A quantum dot of eleven unit cubes in two layers

Layer 1:
· A · ·
B C D E
F G H I

Layer 2:
· · · ·
J · · ·
K · · ·

Layers are stacked along z, with x to the right and y up the page. Bound the lowest eigenvalue λ of the continuum −∇² in the union of A to K, with ψ = 0 on its surface. How much does λ rise when one cube is removed?

Bounds, including those on each rise, are rounded outwards (lower ones down, upper ones up). Gaps and rises come from the printed bounds.

Enlarging the dot lowers λ, so the enclosing 4×3×2 box gives λ ≥ π²(1/16 + 1/9 + 1/4) ≥ 4.180. The ball of the same volume 11, with a radius just under 1.3797, lies lower too (Faber–Krahn), so λ ≥ π²/1.3797² ≥ 5.184. Along a wall-to-wall chord of length ℓ, the kinetic energy is at least π²/ℓ² per unit probability. Summed over the axis-parallel chords through a point, 1/ℓ² is 1/16 + 1/4 + 1/4 = 9/16 in B and F; 1/16 + 1/9 + 1 = 169/144 in C and G; 1/16 + 1/4 + 1 = 21/16 in D, E, H and I; 1/4 + 1/4 + 1 = 3/2 in J and K; 1/9 + 1 + 1 = 19/9 in A. So λ ≥ 9π²/16 ≥ 5.551.

A plane section, which costs at least its own lowest level (certified separately), can replace two of the chords. Each cube then pays for its section and for the chord normal to it.

normal | sections and their lower bounds | a cheapest cube | λ ≥
x | BFJK 4.93; ACG 10.96; DH, EI 12.33 | B: 4.93 + π²/16 | 5.54
y | BCDEJ, FGHIK 9.31; A 19.73 | C: 9.31 + π²/9 | 10.40
z | ABCDEFGHI 2.88; JK 12.33 | B: 2.88 + π²/4 | 5.34

The inscribed 4×2×1 box BCDEFGHI gives λ ≤ 21π²/16 ≤ 12.96. A better trial state mixes the normalized ground states of three boxes, each extended by zero: u₁ on BCDEFGHI (4×2×1, level 12.96), u₂ on BFJK (1×2×2, level 14.81) and u₃ on ACG (1×3×1, level 20.84). Where they overlap, (∫uᵢuⱼ, ∫∇uᵢ·∇uⱼ) is (0.144, 0.800) for u₁u₂; (0.469, 5.45) for u₁u₃. These are rounded to the safe side, and ψ = 10u₁ + 4u₂ + u₃ has ∫ψ² ≥ 137.9 and ∫|∇ψ|² ≤ 1726.8, so λ ≤ 12.53.

Hersch's method gives each shared face its own number p, and adds p∫ψ² over that face to the energy on one side and −p∫ψ² on the other, which changes nothing in total. Each cube then separates into intervals with these Robin coefficients at their ends (∞ at walls), and λ is at least the lowest cube's level. The table gives each interval's two coefficients and its ground state, with rounded constants and coordinates measured within the cube, and adds up the exact levels, each rounded down.

cube | x ends: ground state | y | z | level ≥
A | (∞, ∞): sin(πx) | (−2.9, ∞): sinh(2.88(1−y)) | (∞, ∞): sin(πz) | 9.86 − 8.31 + 9.86 = 11.41
B | (∞, 0.7): sin(1.92x) | (0.1, ∞): sin(1.63(1−y)) | (∞, 1.4): sin(2.15z) | 3.68 + 2.66 + 4.61 = 10.95
C | (−0.7, 1.3): sinh(0.509(1−x) + 0.41) | (0.1, 2.9): sin(1.25(1−y) + 0.41) | (∞, ∞): sin(πz) | −0.26 + 1.55 + 9.86 = 11.15
D | (−1.3, 1.4): sinh(1.29(1−x) + 1.6) | (0.2, ∞): sin(1.69(1−y)) | (∞, ∞): sin(πz) | −1.67 + 2.85 + 9.86 = 11.04
E | (−1.4, ∞): sinh(1.14(1−x)) | (0, ∞): cos(πy/2) | (∞, ∞): sin(πz) | −1.31 + 2.46 + 9.86 = 11.01
F | (∞, 1): sin(2.03x) | (∞, −0.1): sin(1.50y) | (∞, 1.4): sin(2.15z) | 4.11 + 2.26 + 4.61 = 10.98
G | (−1, 1): exp(−x) | (∞, −0.1): sin(1.50y) | (∞, ∞): sin(πz) | −1.00 + 2.26 + 9.86 = 11.12
H | (−1, 1.4): sinh(0.942(1−x) + 0.82) | (∞, −0.2): sin(1.43y) | (∞, ∞): sin(πz) | −0.89 + 2.05 + 9.86 = 11.02
I | (−1.4, ∞): sinh(1.14(1−x)) | (∞, 0): sin(πy/2) | (∞, ∞): sin(πz) | −1.31 + 2.46 + 9.86 = 11.01
J | (∞, ∞): sin(πx) | (0, ∞): cos(πy/2) | (−1.4, ∞): sinh(1.14(1−z)) | 9.86 + 2.46 − 1.31 = 11.01
K | (∞, ∞): sin(πx) | (∞, 0): sin(πy/2) | (−1.4, ∞): sinh(1.14(1−z)) | 9.86 + 2.46 − 1.31 = 11.01

Hence λ ≥ 10.95, set by B, which beats the planes' 10.40. Subdividing tightens this. Each row below uses the optimal p on its grid for the lower bound, and Rayleigh–Ritz with piecewise triquadratic functions for the upper one. Graded parts grow as 1:3:5 from both ends.

parts per side | numbers p | functions | lower | upper | gap/upper | time
1 | 14 | 29 | 11.04 | 11.99 | 7.9% | 8 ms
2 equal | 188 | 435 | 11.25 | 11.83 | 4.9% | 30 ms
4 equal | 1808 | 4487 | 11.48 | 11.75 | 2.3% | 0.3 s
4 graded | 1808 | 4487 | 11.55 | 11.74 | 1.6% | 0.3 s
6 graded | 6444 | 16379 | 11.630 | 11.721 | 0.78% | 1.8 s

Removing a cube can only raise λ. The same method encloses the new level, here for seven of the cubes, favouring the well-occupied ones, beside the (uncertified) probability that each held before. Rises are measured from [11.630, 11.721].

removed | probability | lower | upper | rise
B | 24% | 13.25 | 13.30 | 13% to 15%
C, which cuts off A | 18% | 13.90 | 14.07 | 18% to 21%
E | 0.3% | 11.58 | 11.78 | at most 1.3%
F | 23% | 13.18 | 13.24 | 12% to 14%
G | 14% | 13.80 | 14.00 | 17% to 21%
H | 3.1% | 11.78 | 12.00 | 0.50% to 3.2%
K | 6.2% | 12.52 | 12.62 | 6.8% to 8.6%